A ±J spin glass on the square lattice, repeating every 24 sites

The infinite square lattice consists of the integer points (x, y), with metric R² = x² + y². Spins σ = ±1 have H = −Σ J σσ′, with bonds on the pairs at R² = 1. The couplings have periods (6,0) and (0,4). Counting x from 0 along each row, the rows y = 0 to 3 of a cell are abcdef, ghijkl, mnopqr, stuvwx. Two letters name a bond, which may cross into the next cell. Unless listed, J = 1.

Sample 1: J = −1 on af, ag, bc, bh, dv, hn, io, jk, ms, pq, qw.
Sample 2: J = −1 on bt, cu, de, fx, hn, kl, mn, ms, pv, qw, sx, vw.
Sample 3: J = −1 on ag, bh, ci, fx, jp, mn, no, rx, sx, tu.
Sample 4: J = −1 on bc, bh, cd, ci, dv, fl, gl, hi, hn, jp, kl, kq, mn, mr, nt, op, pq, vw.

Bound each sample's ground-state energy per cell, E₀, over all configurations of the infinite lattice.

Per cell, E = −S + 2W, where S is the sum of the strengths |J|, and W is that sum over the broken (positive) terms. A loop with a negative product of J is frustrated: it must break a bond. If such loops are weighted so that those through each term add to at most its strength, their total weight is at most W. Those tried here repeat no letter, and loops must close in the infinite lattice.

Sample 1 has S = 48. Its shortest candidates have 4 terms (afxs, bcut, cdvu, dekj, dewv, ghnm, ijpo, mnts, mrxs, qrxw), and the best weights give W ≥ 6. Breaking af, cu, de, ij, mn, rx in every cell would pay for these, but gives aglfxs no break. Allowing up to 6, 8 terms (36, 128 candidates) gives 19/3, 7.
The certificate puts weight 1 on afxs, bcut, dewv, mnts, qrxw, cdjponhi, ijkqpvuo. So E₀ ≥ −48 + 2·7 = −34.
Setting σ = −1 only on a, b, n, o, p, s, t, u, v, w breaks cu, ew, jk, jp, mn, sx, wx, so W = 7 and E₀ = −34. The shortest loops proved 86% of W. A ground state can break terms with spare strength only at zero density, and here these are ab, ag, bh, ef, ek, fl, gh, gl, gm, kl, lr, mr.

Sample 2 has S = 48. Its shortest candidates have 4 terms (abts, cdvu, dekj, eflk, efxw, hion, klrq, opvu, pqwv, qrxw), and the best weights give W ≥ 7. Breaking ab, cd, de, ef, hi, pv, qr in every cell would pay for these, but gives aghbts no break. Allowing up to 6, 8 terms (34, 124 candidates) gives 22/3, 8.
The certificate puts weight 1 on abts, cdvu, dekj, efxw, klrq, pqwv, bcijponh, ghioutnm. So E₀ ≥ −48 + 2·8 = −32.
Setting σ = −1 only on d, j, k, n, o, p, q, s, t, u, v breaks as, cd, ek, fx, ij, io, pv, qr, so W = 8 and E₀ = −32. The shortest loops proved 88% of W. Strength is spare on af, ag, fl, gl, mr, ms, rx, sx.

Sample 3 has S = 48. Its shortest candidates have 4 terms (aflg, bcut, cdji, efxw, ghnm, hion, ijpo, jkqp, mnts, qrxw), and the best weights give W ≥ 7. Breaking af, bc, cd, io, jk, mn, wx in every cell would pay for these, but gives aglfxs no break. Allowing up to 6, 8 terms (38, 136 candidates) gives 22/3, 8.
The certificate puts weight 1 on bcut, cdji, hion, jkqp, mnts, qrxw, agmrlfxs, abhglkef. So E₀ ≥ −48 + 2·8 = −32.
Setting σ = +1 only on g, h, i, n, t, x breaks bt, gl, gm, ij, io, jp, st, wx, so W = 8 and E₀ = −32. The shortest loops proved 88% of W. Strength is spare on de, dv, ew, op, ou, pv, uv, vw.

Sample 4 has S = 48. Its shortest candidates have 4 terms (abhg, bcut, jkqp, mrxs, nout, opvu), and the best weights give W ≥ 5. Breaking ab, bc, jk, mr, ou in every cell would pay for these, but gives aghbts no break. Allowing up to 6, 8 terms (26, 114 candidates) gives 17/3, 6.
The certificate puts weight 1 on abhg, bcut, jkqp, opvu, afxrmnts, glrqwxsm. So E₀ ≥ −48 + 2·6 = −36.
Setting σ = −1 only on c, h, l, q, r, s, t, w, x, and reversing all spins with each step of (0,4), breaks gh, jp, mn, ms, op, tu, so W = 6 and E₀ = −36. The shortest loops proved 83% of W. Strength is spare on cd, ci, de, dj, dv, ef, ek, ew, fl, hi, hn, ij, io, kl, no, vw.

All this took 0.3 s, with the cell's loops already listed.